10 + 1 unequal charges on the sphere S⁴ with the Riesz repulsion 1/r²

11 classical particles lie on the unit sphere in ℝ⁵: 10 of kind A with charge q = 1 and 1 of kind B with charge q = 3. A pair at chord distance r has the energy qq′ times 1/r². Enclose the lowest total energy E₀.

Bounds are rounded outwards (lower ones down, upper ones up). Unless stated otherwise, gaps come from the printed bounds, and shares of the gap are rounded so that they add up.

With t = x·y = 1 − r²/2, two unit charges have f(t) = 1/(2 − 2t). The zonal polynomials of S⁴ are P₁ = t, P₂ = (5t² − 1)/4, P₃ = (7t³ − 3t)/4, P₄ = (21t⁴ − 14t² + 1)/8, … By the addition theorem, Σ_ij z_i z_j P_k(t_ij) ≥ 0 for any weights z.

First take z = q. Then any h = Σ c_k P_k ≤ f with c₁, c₂, … ≥ 0 gives E₀ ≥ [169c₀ − 19h(1)]/2, as Σq = 13 and Σq² = 19. That is the Delsarte–Yudin problem for M = 169/19 ≈ 8.895 equal particles. If their low multipoles vanished, a particle's partners would have Σ t^j = M⟨t^j⟩ − 1, with the uniform average ⟨t^j⟩, that is −1, 0.7789, −1, … The best h of degree m touches f at the nodes t of their Gauss or Radau rule, with weights w, and proves 9.5 Σ w f. The table uses the unrounded t and w.
m | t (w) | f(t) | lower bound
1 | −0.127 (7.89) | 0.4438 | 33.28
2 | −1 (0.77), −0.032 (7.12) | 0.2500, 0.4845 | 34.61

A single h touches f at the same t for all pairs, whatever their charges. Instead give pairs of the kinds a and b their own h_ab = c_ab + Σ G_k[a, b] P_k ≤ f. If the matrices G_k are positive semidefinite, each multipole term T_k = ½ Σ_ij q_i q_j G_k[a_i, a_j] P_k(t_ij) is nonnegative, and E is a constant plus Σ_pairs qq′(f − h_ab) + Σ T_k. A certificate of degree 3, checked in interval arithmetic, is
h_AA = 0.59124 + 0.6052 P₁ + 0.3708 P₂ + 0.1124 P₃
h_AB = 0.53313 + 0.4343 P₁ + 0.1484 P₂ − 0.0027 P₃
The lone B has no pair of its own, and G_k[B, B] = 0.3117, 0.0594, 0.0001. The G_k pass an exact positivity test, with determinants 2.4×10⁻⁵, 3.0×10⁻⁶, 4.0×10⁻⁶. The constant is qq′c_ab for each pair, less ½q² Σ_k G_k[a, a] for each particle:
E₀ ≥ 45 × 0.59124 + 30 × 0.53313 − 5 × 1.0884 − 4.5 × 0.3712 = 35.4873.

Semidefinite programs give the best certificates. The middle columns are the dual optimum's nearest shell with at least 0.05 partners, as t (partners), and are uncertified.
degree | A around A | A around B | lower bound | seconds
1 | −0.056 (9) | −0.223 (10) | 33.57 | 0.05
2 | 0.087 (7.83) | −0.21 (9.8) | 35.204 | 0.1
3 | 0.106 (7.32) | −0.142 (9.15) | 35.491 | 0.1
4 | 0.106 (7.32) | −0.142 (9.15) | 35.491 | 0.1
7 | 0.106 (7.32) | −0.142 (9.15) | 35.491 | 0.2
14 | 0.106 (7.32) | −0.142 (9.15) | 35.491 | 0.4

The best of 800 numerical descents has its nearest pairs in these ranges (up to four in a row).
pairs | t (partners) | energy of all such pairs
A around A | 0.32 (1), 0.14 to 0.12 (1.8), 0.02 (4.8), −0.78 (1) | 22.9615
A around B | −0.12 to −0.14 (9), −1 (1) | 12.7082
So 35.491 ≤ E₀ ≤ 35.670. Relative to the correlation energy (the 20.58 saved over random positions), the gap is 5.2% with a single h of degree 2, and with matrices 10% at degree 1, 2.3% at 2, 0.87% at 3, 0.87% at 4, 0.87% at 7 and 0.87% at 14.

From unrounded values, the last gap comes from f − h on AA pairs (63%), T₂ (34%), T₃ (2%) and other terms, each no larger (1% in all). In the degree-14 certificate, the top eigenvectors of G₁, G₂, …, times the charges, weight a B 2.15, 1.2, −0.07 times as much as an A, against the charge ratio 3.